An expectation value from energy bounds for a linear-plus-quartic potential on the line

(a) A particle on the line has H = −d²/dx² + V with V = x⁴/2 − |x|/4 (ħ²/2m = 1). E₀ is its lowest energy among odd states. Enclose ⟨|x|⟩₀, the average in the eigenstate of energy E₀.
(b) As in (a), with V = x⁴/2 − |x|.
(c) As in (a), with V = x⁴/2 − 2|x|.

Bounds are rounded outwards (lower ones down, upper ones up). Gaps and percentages come from the rounded numbers as printed.

(a) Writing ψ = xf(|x|) makes f a radial function in 3 dimensions, with ∇²f = f″ + 2f′/x and weight x². Below, x stands for |x|.

If H + λO ≥ e, then E₀ + λ⟨O⟩₀ ≥ e. With an upper bound on E₀, each sign of λ bounds ⟨O⟩₀ from one side. Here O = x. The state f = e^(−a²x²/2) has ⟨xⁿ⁺²⟩/⟨xⁿ⟩ = (n + 3)/(2a²) and ⟨x⟩ = 2/(√π·a), and kinetic energy 3a²/2. So ⟨H⟩ = 3a²/2 + 15/(8a⁴) − 1/(2√π·a), which has a minimum near a = 1.15, and a = 6/5 gives E₀ ≤ 54/25 + 3125/3456 − 5/(12√π) < 2.830. That decimal is used below.

For real W(x), integrating ‖f′ + Wf‖² by parts gives H = A†A + U, with A = d/dx + W and U = V + div W − W², where div W = W′ + 2W/x (it is enough to treat f that vanish near x = 0). As A†A ≥ 0, H ≥ inf U, and a number lies under U if the difference can be written with no negative term.

With λ = 3, V becomes x⁴/2 + 11x/4. For W = x²/4 + 7x/6 + 5/24,
  div W = x + 7/2 + 5/(12x) and W² = x⁴/16 + 7x³/12 + 211x²/144 + 35x/72 + 25/576
  U = 7x⁴/16 − 7x³/12 − 211x²/144 + 235x/72 + 1991/576 + 5/(12x)
  x(U − 11/2) = 7x⁵/16 − 7x⁴/12 − 211x³/144 + 235x²/72 − 1177x/576 + 5/12 = (x − 5/4)²[(x − 3/5)²(7x/16 + 301/9000) + (x − 1/2)² + 137x/90000 + 347/75000] + 71x⁴/36000 + 193x³/57600 ≥ 0
so H + 3O ≥ 11/2 = 5.5. Hence ⟨O⟩₀ ≥ (11/2 − 2.83)/3 = 89/100 = 0.89.

With λ = −3, V becomes x⁴/2 − 13x/4. For W = 7x²/10 − x/20,
  div W = 14x/5 − 3/20 and W² = 49x⁴/100 − 7x³/100 + x²/400
  U = x⁴/100 + 7x³/100 − x²/400 − 9x/20 − 3/20
  U + 14/25 = (1/100)(x² + 7x/2 − 51/8)² + (1/400)(x − 3/4)² + 7/3200 ≥ 0
so H − 3O ≥ −14/25 = −0.56. Hence ⟨O⟩₀ ≤ (−14/25 − 2.83)/(−3) = 113/100 = 1.13.

So 0.890 ≤ ⟨|x|⟩₀ ≤ 1.130, a gap of 61% of the observable's standard deviation (0.394). Numerically (uncertified) ⟨|x|⟩₀ ≈ 1.0035. On the same scale the lower bound misses it by 29%, and the upper by 32%.

(b) The state f = e^(−a²x²/2) has ⟨xⁿ⁺²⟩/⟨xⁿ⟩ = (n + 3)/(2a²) and ⟨x⟩ = 2/(√π·a), and kinetic energy 3a²/2. So ⟨H⟩ = 3a²/2 + 15/(8a⁴) − 2/(√π·a), which has a minimum near a = 1.12, and a = 7/6 gives E₀ ≤ 49/24 + 2430/2401 − 12/(7√π) < 2.087. That decimal is used below.

With λ = 2, V becomes x⁴/2 + x. For W = 2x²/5 + 4x/5 + 4/25,
  div W = 8x/5 + 12/5 + 8/(25x) and W² = 4x⁴/25 + 16x³/25 + 96x²/125 + 32x/125 + 16/625
  U = 17x⁴/50 − 16x³/25 − 96x²/125 + 293x/125 + 1484/625 + 8/(25x)
  x(U − 157/40) = 17x⁵/50 − 16x⁴/25 − 96x³/125 + 293x²/125 − 7753x/5000 + 8/25 = (x − 7/5)²[(x − 1/2)²(17x/50 + 2028/3125) + 19x²/6250 + 79x/25000] + 71x/25000 + 157/78125 ≥ 0
so H + 2O ≥ 157/40 = 3.925. Hence ⟨O⟩₀ ≥ (157/40 − 2.087)/2 = 919/1000 = 0.919.

With λ = −2, V becomes x⁴/2 − 3x. For W = 11x²/16,
  div W = 11x/4 and W² = 121x⁴/256
  U = 7x⁴/256 − x/4
  U + 1/4 = 7x⁴/256 − x/4 + 1/4 = (x − 4/3)²(7x²/256 + 7x/96 + 5/36) + (1/144)(x − 2/3)² ≥ 0
so H − 2O ≥ −1/4 = −0.25. Hence ⟨O⟩₀ ≤ (−1/4 − 2.087)/(−2) = 2337/2000 < 1.169.

So 0.919 ≤ ⟨|x|⟩₀ ≤ 1.169, a gap of 62% of the observable's standard deviation (0.402). Numerically (uncertified) ⟨|x|⟩₀ ≈ 1.0422. On the same scale the lower bound misses it by 31%, and the upper by 32%.

(c) The state f = e^(−a²x²/2) has ⟨xⁿ⁺²⟩/⟨xⁿ⟩ = (n + 3)/(2a²) and ⟨x⟩ = 2/(√π·a), and kinetic energy 3a²/2. So ⟨H⟩ = 3a²/2 + 15/(8a⁴) − 4/(√π·a), which has a minimum near a = 1.08, and a = 9/8 gives E₀ ≤ 243/128 + 2560/2187 − 32/(9√π) < 1.07. That decimal is used below.

With λ = 2, V becomes x⁴/2. For W = x²/2 + 11x/20 + 3/20,
  div W = 2x + 33/20 + 3/(10x) and W² = x⁴/4 + 11x³/20 + 181x²/400 + 33x/200 + 9/400
  U = x⁴/4 − 11x³/20 − 181x²/400 + 367x/200 + 651/400 + 3/(10x)
  x(U − 95/32) = x⁵/4 − 11x⁴/20 − 181x³/400 + 367x²/200 − 1073x/800 + 3/10 = (x − 3/2)²[(x − 1/2)²(x/4 + 2517/6400) + (363/6400)(x − 49/66)²] + (1/96)(x − 9/10)² ≥ 0
so H + 2O ≥ 95/32 > 2.968. Hence ⟨O⟩₀ ≥ (95/32 − 1.07)/2 = 1519/1600 > 0.949.

With λ = −2, V becomes x⁴/2 − 4x. For W = 7x²/10 − 3x/20,
  div W = 14x/5 − 9/20 and W² = 49x⁴/100 − 21x³/100 + 9x²/400
  U = x⁴/100 + 21x³/100 − 9x²/400 − 6x/5 − 9/20
  U + 25/16 = (x − 4/3)²(x²/100 + 71x/300 + 1151/3600) + (61/225)(x − 17/12)² ≥ 0
so H − 2O ≥ −25/16 > −1.563. Hence ⟨O⟩₀ ≤ (−25/16 − 1.07)/(−2) = 1053/800 < 1.317.

So 0.949 ≤ ⟨|x|⟩₀ ≤ 1.317, a gap of 90% of the observable's standard deviation (0.411). Numerically (uncertified) ⟨|x|⟩₀ ≈ 1.0979. On the same scale the lower bound misses it by 36%, and the upper by 53%.